A one-dimensional mixture of three Bose gases and one Fermi gas with contact repulsion

Spinless particles fill an infinite line, with ħ = 1, total density 1 and pair potentials λc δ(x − x′). We bound the ground-state energy per particle, E, at λ = 0.05, 0.2, 0.5 and 2.

Species | Density | Mass | c with A | c with B | c with C | c with D
A (boson) | 0.1 | 1 | 4 | 2 | 4 | 3
B (boson) | 0.6 | 1 | 2 | 6 | 5 | 5
C (boson) | 0.2 | 1 | 4 | 5 | 6 | 4
D (fermion) | 0.1 | 1 | 3 | 5 | 4 | –

Bounds on E and e(γ) are rounded outwards (lower ones down, upper ones up). Gaps come from the printed numbers.

A Lieb–Liniger gas of density n, inverse mass μ and coupling g has the energy density μn³e(γ)/2, with γ = g/(μn). Here e rises from γ at weak coupling to π²/3, and is enclosed from its integral equation, at the unrounded γ. The lowest state of any symmetry is bosonic, so this is a lower bound for any set of species that share μ and g. Split H into such pieces, where the μ's of those that hold a species add to at most its 1/mass, and the g's of those that hold a pair to at most its λc. The pieces' energies add to a lower bound. Like fermions never meet, so their coupling counts as ∞.

λ | Piece | n | μ | g | γ | e(γ) ≥ | Energy
0.05 | ABCD | 1 | 0.37 | 0.1 | 0.270 | 0.2153 | 0.03983
0.05 | BCD | 0.9 | 0.33 | 0.1 | 0.337 | 0.2610 | 0.03139
0.05 | AC | 0.3 | 0.15 | 0.05 | 1.11 | 0.6923 | 0.00140
0.05 | AD | 0.2 | 0.11 | 0.05 | 2.27 | 1.141 | 0.00050
0.05 | BC | 0.8 | 0.15 | 0.05 | 0.417 | 0.3136 | 0.01204
0.05 | BD | 0.7 | 0.149 | 0.05 | 0.479 | 0.3532 | 0.00903
0.05 | D | 0.1 | 0.041 | ∞ | ∞ | 3.289 | 0.00007
So E ≥ 0.0942. Unused coupling: AC 0.05.
0.2 | ABCD | 1 | 0.39 | 0.4 | 1.03 | 0.6516 | 0.1271
0.2 | BCD | 0.9 | 0.33 | 0.4 | 1.35 | 0.7981 | 0.0960
0.2 | AC | 0.3 | 0.13 | 0.2 | 5.13 | 1.789 | 0.0031
0.2 | AD | 0.2 | 0.15 | 0.176 | 5.87 | 1.900 | 0.0011
0.2 | BC | 0.8 | 0.145 | 0.2 | 1.72 | 0.9503 | 0.0353
0.2 | BD | 0.7 | 0.13 | 0.2 | 2.20 | 1.116 | 0.0249
0.2 | A | 0.1 | 0.33 | 0.024 | 0.727 | 0.4978 | 0.0001
So E ≥ 0.287. Unused coupling: AC 0.2, AD 0.024.
0.5 | ABCD | 1 | 0.4 | 1 | 2.50 | 1.211 | 0.2422
0.5 | BCD | 0.9 | 0.34 | 1 | 3.27 | 1.420 | 0.1760
0.5 | AC | 0.3 | 0.11 | 0.5 | 15.2 | 2.577 | 0.0038
0.5 | AD | 0.2 | 0.15 | 0.36 | 12.0 | 2.434 | 0.0015
0.5 | BC | 0.8 | 0.145 | 0.5 | 4.31 | 1.646 | 0.0611
0.5 | BD | 0.7 | 0.11 | 0.5 | 6.49 | 1.982 | 0.0374
0.5 | A | 0.1 | 0.34 | 0.14 | 4.12 | 1.608 | 0.0003
So E ≥ 0.522. Unused coupling: AC 0.5, AD 0.14.
2 | ABCD | 1 | 0.54 | 4 | 7.41 | 2.086 | 0.5632
2 | BCD | 0.9 | 0.37 | 4 | 12.0 | 2.435 | 0.3284
2 | AD | 0.2 | 0.09 | 1.97 | 109 | 3.172 | 0.0011
2 | BC | 0.8 | 0.09 | 2 | 27.8 | 2.865 | 0.0660
2 | A | 0.1 | 0.37 | 2.03 | 54.9 | 3.062 | 0.0006
So E ≥ 0.959. Unused coupling: AC 4, AD 0.03, BB 2, BD 2, CC 2.

From above, a group of species shares one Lieb–Liniger wavefunction, with μ averaged over its particles and g over its pairs. Groups that overlap are independent, and add the mean field λc n n′ for each two of their species. Separate domains divide the line; n is then the density inside one, and its energy is weighted by its share.

λ | Group | Domain (share) | n | μ | g | γ | e(γ) ≤ | Energy
0.05 | A | 1 (1) | 0.1 | 1 | 0.2 | 2.00 | 1.051 | 0.00053
0.05 | BC | 1 (1) | 0.8 | 1 | 9/32 | 0.352 | 0.2711 | 0.06940
0.05 | D | 1 (1) | 0.1 | 1 | ∞ | ∞ | 3.290 | 0.00165
Mean field adds 0.03050, so E ≤ 0.1021.
0.2 | A | 1 (0.68) | 5/34 | 1 | 0.8 | 5.44 | 1.839 | 0.0020
0.2 | B | 1 (0.68) | 15/17 | 1 | 1.2 | 1.36 | 0.8040 | 0.1878
0.2 | C | 2 (0.32) | 0.625 | 1 | 1.2 | 1.92 | 1.023 | 0.0400
0.2 | D | 2 (0.32) | 5/16 | 1 | ∞ | ∞ | 3.290 | 0.0161
Mean field adds 0.0853, so E ≤ 0.332.
0.5 | A | 1 (0.68) | 5/34 | 1 | 2 | 13.6 | 2.5138 | 0.0027
0.5 | B | 1 (0.68) | 15/17 | 1 | 3 | 3.40 | 1.4521 | 0.3392
0.5 | C | 2 (0.32) | 0.625 | 1 | 3 | 4.80 | 1.7351 | 0.0678
0.5 | D | 2 (0.32) | 5/16 | 1 | ∞ | ∞ | 3.2899 | 0.0161
Mean field adds 0.2132, so E ≤ 0.639.
2 | ABC | 1 (0.88) | 45/44 | 1 | 808/81 | 9.75 | 2.294 | 1.0798
2 | D | 2 (0.12) | 5/6 | 1 | ∞ | ∞ | 3.290 | 0.1142
So E ≤ 1.194.

Method | λ = 0.05 | λ = 0.2 | λ = 0.5 | λ = 2
E ≥, pieces of one species (0.04 s per λ) | 0.0451 | 0.123 | 0.204 | 0.309
E ≥, pieces of up to two species (0.1 s) | 0.0740 | 0.219 | 0.385 | 0.646
E ≥, pieces of up to three species (0.2 s) | 0.0928 | 0.282 | 0.508 | 0.884
E ≥, pieces of up to four species (0.2 s) | 0.0942 | 0.287 | 0.522 | 0.959
E ≤, all independent | 0.1057 | 0.366 | 0.810 | 2.730
E ≤, one group | 1.6450 | 1.645 | 1.645 | 1.645
E ≤, all apart | 0.1517 | 0.410 | 0.715 | 1.238
E ≤, best grouping | 0.1021 | 0.332 | 0.639 | 1.194
best gap/upper bound | 7.7% | 14% | 18% | 20%